Order of two Bloch levels at Γ in a square lattice with plane group p4gm

A particle in the infinite continuum has H = −∇² + V, with

V = C₁ + 2 C₂ − C₃
C₁ = cos 2x + cos 2y
C₂ = sin 2x sin y − sin x sin 2y
C₃ = cos 3x cos y + cos x cos 3y

Lengths are in units of a/2π and energies of (2πħ/a)²/2m, for a square of side a. Reciprocal vectors G = (h, j) have integer entries, and |G|² = h² + j².

At Bloch vector k = (0, 0), sector A is odd under (x, y) → (−x + π, y + π) and (−y + π, −x + π). Sector B is even under (−y + π, −x + π), and odd under (−x + π, y + π). Bound their lowest levels, E_A and E_B, and Δ = E_B − E_A.

Bounds are rounded outwards (lower ones down, upper ones up). Percentages and bounds on Δ come from the printed numbers.

Term by term V ≥ −(1×2 + 2×2 + 1×2) = −8, and subdividing the cell proves V ≥ v = −5.01.

Sector A has symmetrized waves of kinetic energy 1, 5, 9, …, of which twelve are needed.

function | kinetic energy t | mean square
f₁ = cos x + cos y | 1 | 1
f₂ = cos 2x cos y + cos x cos 2y | 5 | 1/2
f₃ = cos 3x + cos 3y | 9 | 1
f₄ = sin 3x sin y − sin x sin 3y | 10 | 1/2
f₅ = cos 3x cos 2y + cos 2x cos 3y | 13 | 1/2
f₆ = cos 4x cos y + cos x cos 4y | 17 | 1/2
f₇ = sin 4x sin 2y − sin 2x sin 4y | 20 | 1/2
f₈ = cos 5x + cos 5y | 25 | 1
f₉ = cos 4x cos 3y + cos 3x cos 4y | 25 | 1/2
f₁₀ = sin 5x sin y − sin x sin 5y | 26 | 1/2
f₁₁ = cos 5x cos 2y + cos 2x cos 5y | 29 | 1/2
f₁₂ = sin 6x sin 2y − sin 2x sin 6y | 40 | 1/2

C₁f₁ = (1/2) f₁ + f₂ + (1/2) f₃
C₂f₁ = (1/2) f₄
C₃f₁ = (1/2) f₂ + (1/2) f₃ + (1/2) f₅ + (1/2) f₆
Vf₁ = 0.5 f₁ + 0.5 f₂ + f₄ − 0.5 f₅ − 0.5 f₆
C₁f₄ = −(1/2) f₄ + (1/2) f₁₀
C₂f₄ = (1/4) f₁ − (1/2) f₂ + (1/4) f₅ + (1/4) f₆ − (1/4) f₈ − (1/4) f₉ + (1/4) f₁₁
C₃f₄ = −(1/2) f₇ + (1/4) f₁₂
Vf₄ = 0.5 f₁ − f₂ − 0.5 f₄ + 0.5 f₅ + 0.5 f₆ + 0.5 f₇ − 0.5 f₈ − 0.5 f₉ + 0.5 f₁₀ + 0.5 f₁₁ − 0.25 f₁₂

So f₁ has energy θ = 1 + 0.5 = 1.5, and squared couplings (after normalization) w₂ = 0.5²/2 = 0.125, w₄ = 1²/2 = 0.5, w₅ = 0.5²/2 = 0.125 and w₆ = 0.5²/2 = 0.125. Orthogonal to f₁ and f₄, H ≥ t + v ≥ 5 − 5.01 = −0.01. So E = −0.23 is a lower bound if the Schur complement of H − E on f₁ and f₄ is nonnegative. Each other function lowers that by at most the product of its couplings over t + v − E, which leaves [[a, b], [b, c]], with
a = 1.73 − 0.125/0.22 − 0.125/8.22 − 0.125/12.22 ≥ 1.136
c = 4.865 − 0.5/0.22 − 0.125/8.22 − 0.125/12.22 − 0.125/15.22 − 0.375/20.22 − 0.125/21.22 − 0.125/24.22 − 0.03125/35.22 ≥ 2.528
|b| = |0.5 + 0.25/0.22 + 0.125/8.22 + 0.125/12.22| ≤ 1.662
As a > 0 and ac ≥ b², E_A ≥ −0.23. From above, f₁ + u f₄ has energy (1.5 + u + 4.75 u²)/(1 + 0.5 u²), and u = −0.12 gives E_A ≤ 1.44.

Sector B starts at t = 1, 2, 5, …, of which nine are needed.

function | t | mean square
g₁ = cos x − cos y | 1 | 1
g₂ = sin x sin y | 2 | 1/4
g₃ = cos 2x cos y − cos x cos 2y | 5 | 1/2
g₄ = sin 2x sin 2y | 8 | 1/4
g₅ = cos 3x − cos 3y | 9 | 1
g₆ = sin 3x sin y + sin x sin 3y | 10 | 1/2
g₇ = cos 3x cos 2y − cos 2x cos 3y | 13 | 1/2
g₈ = cos 4x cos y − cos x cos 4y | 17 | 1/2
g₉ = sin 4x sin 2y + sin 2x sin 4y | 20 | 1/2

C₁g₁ = (1/2) g₁ − g₃ + (1/2) g₅
C₂g₁ = g₂ − g₄ + (1/2) g₆
C₃g₁ = (1/2) g₃ − (1/2) g₅ − (1/2) g₇ + (1/2) g₈
Vg₁ = 0.5 g₁ + 2 g₂ − 1.5 g₃ − 2 g₄ + g₅ + g₆ + 0.5 g₇ − 0.5 g₈
C₁g₂ = −g₂ + (1/2) g₆
C₂g₂ = (1/4) g₁ + (1/4) g₃ − (1/4) g₅ + (1/4) g₇
C₃g₂ = −(1/2) g₄ + (1/4) g₉
Vg₂ = 0.5 g₁ − g₂ + 0.5 g₃ + 0.5 g₄ − 0.5 g₅ + 0.5 g₆ + 0.5 g₇ − 0.25 g₉

Here θ = 1 + 0.5 = 1.5, and w₂ = 2²/4 = 1, w₃ = 1.5²/2 = 1.125, w₄ = 2²/4 = 1, w₅ = 1² = 1, w₆ = 1²/2 = 0.5, w₇ = 0.5²/2 = 0.125 and w₈ = 0.5²/2 = 0.125. Keeping g₁ and g₂, with E = −1.47 below 5 − 5.01:
a = 2.97 − 1.125/1.46 − 1/4.46 − 1/5.46 − 0.5/6.46 − 0.125/9.46 − 0.125/13.46 ≥ 1.692
c = 0.6175 − 0.125/1.46 − 0.0625/4.46 − 0.25/5.46 − 0.125/6.46 − 0.125/9.46 − 0.03125/16.46 ≥ 0.437
|b| = |0.5 + 0.375/1.46 + 0.25/4.46 + 0.5/5.46 − 0.25/6.46 − 0.125/9.46| ≤ 0.853
As a > 0 and ac ≥ b², E_B ≥ −1.47. From above, g₁ + u g₂ has energy (1.5 + u + 0.25 u²)/(1 + 0.25 u²), and u = −2.6 gives E_B ≤ 0.22.

So far −2.91 ≤ Δ ≤ 0.45, which leaves the order open. Now let P project on a sector's n functions of least kinetic energy, listed above or not. Ritz's upper bound ignores the rest. Schur's lower bound keeps the couplings to them, but lowers V to −5.01 among them. Aronszajn's lowers W = V + 5.01 ≥ 0 to WP(PWP)⁻¹PW, and also bounds the second level, which Temple's inequality needs.

sector | n | Ritz (upper) | Schur | Aronszajn | Temple | (upper − best lower)/splitting | time
A | 1 | 1.50 | −0.10 | −0.08 | no bound | 88% | 3 ms
A | 3 | 1.47 | 1.24 | 1.26 | 1.13 | 12% | 2 ms
A | 7 | 1.3538 | 1.3516 | 1.3517 | 1.3423 | 0.12% | 2 ms
A | 16 | 1.3520155 | 1.3520076 | 1.3520077 | 1.3519171 | 0.00043% | 2 ms
B | 1 | 1.50 | −3.26 | −3.05 | no bound | 253% | 2 ms
B | 3 | −0.02 | −0.75 | −0.63 | −1.86 | 34% | 2 ms
B | 7 | −0.419 | −0.451 | −0.449 | −0.620 | 1.7% | 3 ms
B | 16 | −0.44367 | −0.44392 | −0.44392 | −0.44718 | 0.014% | 3 ms
B | 36 | −0.44389055 | −0.44389057 | −0.44389057 | −0.44389098 | 1.1×10⁻⁶% | 4 ms

Hence −1.79590607 ≤ Δ ≤ −1.79589825, and B is lower. Among all the levels at this k (uncertified), E_A is band 5 and E_B is band 4.

First-order perturbation theory gives Δ = 0, missing the splitting. Second order gives 1.5 − 0.125/4 − 0.5/9 − 0.125/12 − 0.125/16 ≈ 1.395 for A, which is provably too high, by about 2.4% of |Δ|. For B it gives 1.5 − 1/1 − 1.125/4 − 1/7 − 1/8 − 0.5/9 − 0.125/12 − 0.125/16 ≈ −0.123, which is provably too high, by about 18% of |Δ|.

Against E_B ≈ −0.44389, at n = 7 the Ritz value, −0.41953, is 0.02436 too high and the Schur bound, −0.45062, is 0.00673 too low. The omitted part of the state has mean kinetic energy 21 and mean potential −0.9 (uncertified), where the bound assumes −5.01. Giving every omitted function the least of their kinetic energies, 17, makes the Schur bound −0.45947, which multiplies its error by 2.3. Using the floor −8 instead makes the Schur bound −0.45815, which multiplies its error by 2.1.